Charge transfer with four strictly correlated electrons on 9 sites of a square lattice

A finite lattice model has four electrons, at most one per site. The sites are A (0,0), B (0,1), C (4,0), D (5,0), E (3,1), F (4,1), G (5,1), H (3,2), J (4,2):

  A       C D
  B     E F G
        H J

The screened pair energy 120 exp(−r/5)/r is rounded to w = 98, 64, 40, 34, 24, 22, 20, 16, 13, 13, 11, 9, 8 at squared distances r² = 1, 2, 4, 5, 8, 9, 10, 13, 16, 17, 20, 25, 26. For 0 ≤ x ≤ 0.9 the mean occupations are ρ = A 0.2, B 0.2, C 0.3, D 0.1 + x, E 0.7, F 0.5, G 0.3, H 1 − x, J 0.7. A plan is a mixture of configurations (lists of occupied sites) with these means, and V(x) is the least mean repulsion of any plan.

The pair energies are
   B  C  D  E  F  G  H  J
A 98 13  9 20 13  8 16 11
B    13  8 22 13  9 20 13
C       98 64 98 64 34 40
D          34 64 98 24 34
E             98 40 98 64
F                98 64 98
G                   34 64
H                      98

Lower bounds. For a potential u on the sites, let c be the least of repulsion minus summed u over the 126 configurations. Averaging over a plan gives V(x) ≥ c + Σ u_i ρ_i(x), a line of slope u_D − u_H. Each u below is optimal at the stated x, and a configuration that attains c is in brackets.
1. At x = 0, u = (0, 6, 119, 73, 196, 217, 119, 194, 187) has c = 309 − 607 = −298 (AEFH) and Σuρ = 650.5 − 121x, so V ≥ 352.5 − 121x.
2. At x = 0.9, u = (0, 1, 192, 190, 163, 250, 192, 115, 154) has c = 238 − 603 = −365 (ADEF) and Σuρ = 596.3 + 75x, so V ≥ 231.3 + 75x.
3. Lines 1 and 2 cross at x ≈ 0.62, where u = (0, 3, 162, 160, 190, 220, 162, 180, 192) has c = 172 − 542 = −370 (ADEJ) and Σuρ = 671.2 − 20x, so V ≥ 301.2 − 20x.
4. Lines 1 and 3 cross at x ≈ 0.51, where u = (0, 3, 129, 88, 192, 221, 124, 181, 191) has c = 212 − 512 = −300 (ACEJ) and Σuρ = 644.9 − 93x, so V ≥ 344.9 − 93x.
5. Lines 2 and 3 cross at x ≈ 0.74, where u = (0, 3, 162, 160, 165, 220, 162, 119, 156) has c = 172 − 481 = −309 (ADEJ) and Σuρ = 567.5 + 41x, so V ≥ 258.5 + 41x.
6. Lines 1 and 4 cross at x ≈ 0.27, where u = (0, 5, 129, 83, 194, 224, 128, 190, 194) has c = 207 − 516 = −309 (AEGJ) and Σuρ = 660 − 107x, so V ≥ 351 − 107x.
7. Lines 3 and 4 cross at x ≈ 0.60, where u = (0, 3, 129, 89, 192, 220, 124, 180, 190) has c = 212 − 511 = −299 (ACEJ) and Σuρ = 642.8 − 91x, so V ≥ 343.8 − 91x.
8. Lines 1 and 6 cross at x ≈ 0.11, where u = (0, 5, 128, 82, 195, 225, 128, 192, 195) has c = 233 − 545 = −312 (AFGH) and Σuρ = 663.5 − 110x, so V ≥ 351.5 − 110x.
9. Lines 4 and 6 cross at x ≈ 0.44, where u = (0, 3, 129, 83, 192, 222, 125, 187, 192) has c = 190 − 492 = −302 (ADFH) and Σuρ = 651.9 − 104x, so V ≥ 349.9 − 104x.
10. Lines 1 and 8 cross at x ≈ 0.09, where u = (0, 5, 119, 73, 195, 216, 119, 192, 186) has c = 309 − 603 = −294 (AEFH) and Σuρ = 646.4 − 119x, so V ≥ 352.4 − 119x.
11. Lines 6 and 8 cross at x ≈ 0.17, where u = (0, 5, 129, 83, 195, 225, 129, 191, 195) has c = 207 − 519 = −312 (AEGJ) and Σuρ = 663.2 − 108x, so V ≥ 351.2 − 108x.
12. Lines 6 and 9 cross at x ≈ 0.37, where u = (0, 4, 129, 83, 193, 223, 126, 188, 193) has c = 304 − 609 = −305 (AEFJ) and Σuρ = 655.3 − 105x, so V ≥ 350.3 − 105x.
13. Lines 4 and 9 cross at x ≈ 0.45, where u = (0, 3, 130, 88, 192, 222, 124, 182, 192) has c = 212 − 514 = −302 (ACEJ) and Σuρ = 647.4 − 94x, so V ≥ 345.4 − 94x.

Upper bounds. At both ends, and wherever the highest line changes, a plan attains it:
x = 0: 0.3 CEHJ + 0.2 AFHJ + 0.2 EGHJ + 0.1 BEFH + 0.1 BFGH + 0.1 DEFH costs 0.3·398 + 0.2·300 + 0.2·398 + 0.1·315 + 0.1·238 + 0.1·382 = 352.5.
Lines 1 and 10, x = 0.1/2 = 0.05: 0.3 CEHJ + 0.15 AFHJ + 0.15 BFGH + 0.15 EGHJ + 0.1 DEFH + 0.05 AEFH + 0.05 BEFJ + 0.05 DEHJ costs 0.3·398 + 0.15·300 + 0.15·238 + 0.15·398 + 0.1·382 + 0.05·309 + 0.05·308 + 0.05·352 = 346.45.
Lines 10 and 8, x = 0.9/9 = 0.1: 0.3 CEHJ + 0.1 AFGH + 0.1 AFHJ + 0.1 BEFJ + 0.1 BFGH + 0.1 DEFH + 0.1 DEHJ + 0.1 EGHJ costs 0.3·398 + 0.1·233 + 0.1·300 + 0.1·308 + 0.1·238 + 0.1·382 + 0.1·352 + 0.1·398 = 340.5.
Lines 8 and 11, x = 0.3/2 = 0.15: 0.3 CEHJ + 0.2 AFGH + 0.15 BEFJ + 0.15 DEHJ + 0.05 BFGH + 0.05 DEFH + 0.05 DFHJ + 0.05 EGHJ costs 0.3·398 + 0.2·233 + 0.15·308 + 0.15·352 + 0.05·238 + 0.05·382 + 0.05·382 + 0.05·398 = 335.
Lines 11 and 6, x = 0.2: 0.3 CEHJ + 0.1 AEGJ + 0.1 AFGH + 0.1 BEFJ + 0.1 BFGH + 0.1 DEFH + 0.1 DEHJ + 0.1 DFHJ costs 0.3·398 + 0.1·207 + 0.1·233 + 0.1·308 + 0.1·238 + 0.1·382 + 0.1·352 + 0.1·382 = 329.6.
Lines 6 and 12, x = 0.7/2 = 0.35: 0.2 AEGJ + 0.2 CEHJ + 0.15 BDFH + 0.15 DEFH + 0.15 DFHJ + 0.1 CEGJ + 0.05 BEFJ costs 0.2·207 + 0.2·398 + 0.15·193 + 0.15·382 + 0.15·382 + 0.1·336 + 0.05·308 = 313.55.
Lines 12 and 9, x = 0.4: 0.2 BDFH + 0.2 CEGJ + 0.1 AEFJ + 0.1 AEGJ + 0.1 CEHJ + 0.1 DEFH + 0.1 DEHJ + 0.1 DFHJ costs 0.2·193 + 0.2·336 + 0.1·304 + 0.1·207 + 0.1·398 + 0.1·382 + 0.1·352 + 0.1·382 = 308.3.
Lines 9 and 13, x = 4.5/10 = 0.45: 0.3 CEGJ + 0.2 BDFH + 0.2 DEHJ + 0.15 AEFJ + 0.05 ADFH + 0.05 DEFH + 0.05 DFHJ costs 0.3·336 + 0.2·193 + 0.2·352 + 0.15·304 + 0.05·190 + 0.05·382 + 0.05·382 = 303.1.
Lines 13 and 4, x = 0.5: 0.3 CEGJ + 0.2 BDFH + 0.2 DEHJ + 0.1 ADFH + 0.1 AEFJ + 0.1 DEFJ costs 0.3·336 + 0.2·193 + 0.2·352 + 0.1·190 + 0.1·304 + 0.1·392 = 298.4.
Lines 4 and 7, x = 1.1/2 = 0.55: 0.25 CEGJ + 0.2 BDFH + 0.2 DEFJ + 0.15 DEHJ + 0.1 ADFH + 0.05 ACEJ + 0.05 AEGJ costs 0.25·336 + 0.2·193 + 0.2·392 + 0.15·352 + 0.1·190 + 0.05·212 + 0.05·207 = 293.75.
Lines 7 and 3, x = 42.6/71 = 0.6: 0.3 CEGJ + 0.2 BDFH + 0.2 DEFJ + 0.1 ADEJ + 0.1 ADFH + 0.1 DEHJ costs 0.3·336 + 0.2·193 + 0.2·392 + 0.1·172 + 0.1·190 + 0.1·352 = 289.2.
Lines 3 and 5, x = 42.7/61 = 0.7: 0.2 BDFH + 0.2 CEGJ + 0.2 DEFJ + 0.1 ADEJ + 0.1 ADFH + 0.1 CDEJ + 0.1 DEGJ costs 0.2·193 + 0.2·336 + 0.2·392 + 0.1·172 + 0.1·190 + 0.1·334 + 0.1·334 = 287.2.
Lines 5 and 2, x = 27.2/34 = 0.8: 0.2 ADFH + 0.2 CDEJ + 0.2 DEGJ + 0.1 BDEF + 0.1 BDFJ + 0.1 CEGJ + 0.1 DEFJ costs 0.2·190 + 0.2·334 + 0.2·334 + 0.1·239 + 0.1·230 + 0.1·336 + 0.1·392 = 291.3.
x = 0.9: 0.3 CDEJ + 0.2 ADEF + 0.2 BDFJ + 0.2 DEGJ + 0.1 DFGH costs 0.3·334 + 0.2·238 + 0.2·230 + 0.2·334 + 0.1·382 = 298.8.
Mixing neighbouring plans attains it in between, so V is exact throughout. Its greatest sag below its end-to-end chord is 27.5, and relative to that the largest gap was 41% with 2 lines, 24% with 3, 8.4% with 4 or 5, 0.75% with 6 to 8, 0.30% with 9 and 0.17% with 10 to 12.

At a kink two potentials are optimal, so their difference stops a combination of counts n from fluctuating:
x | slope | in every optimal plan
0.05 | −121 → −119 | n(ACDG) − n(H) = 0
0.1 | −119 → −110 | n(ABEH) = 2
0.15 | −110 → −108 | n(CDG) − n(H) = 0
0.2 | −108 → −107 | n(ABCD) = 1
0.35 | −107 → −105 | n(ACD) − n(GH) = 0
0.4 | −105 → −104 | n(ACD) = 1
0.45 | −104 → −94 | 5n(D) + n(C) − n(G) − 5n(H) = 0
0.5 | −94 → −93 | n(CFHJ) = 2
0.55 | −93 → −91 | n(D) − n(FHJ) = −1
0.6 | −91 → −20 | 71n(D) + 38n(G) + 33n(C) + 2n(J) − 2n(E) = 71, and also n(CD) = 1
0.7 | −20 → 41 | 61n(H) + 36n(J) + 25n(E) = 61, and also n(EH) = 1
0.8 | 41 → 75 | 17n(H) + 16n(BEJ) + 15n(A) = 32, and also n(CDFG) = 2
For any bias b between −91 and −20, V(x) − bx is least at x = 0.6.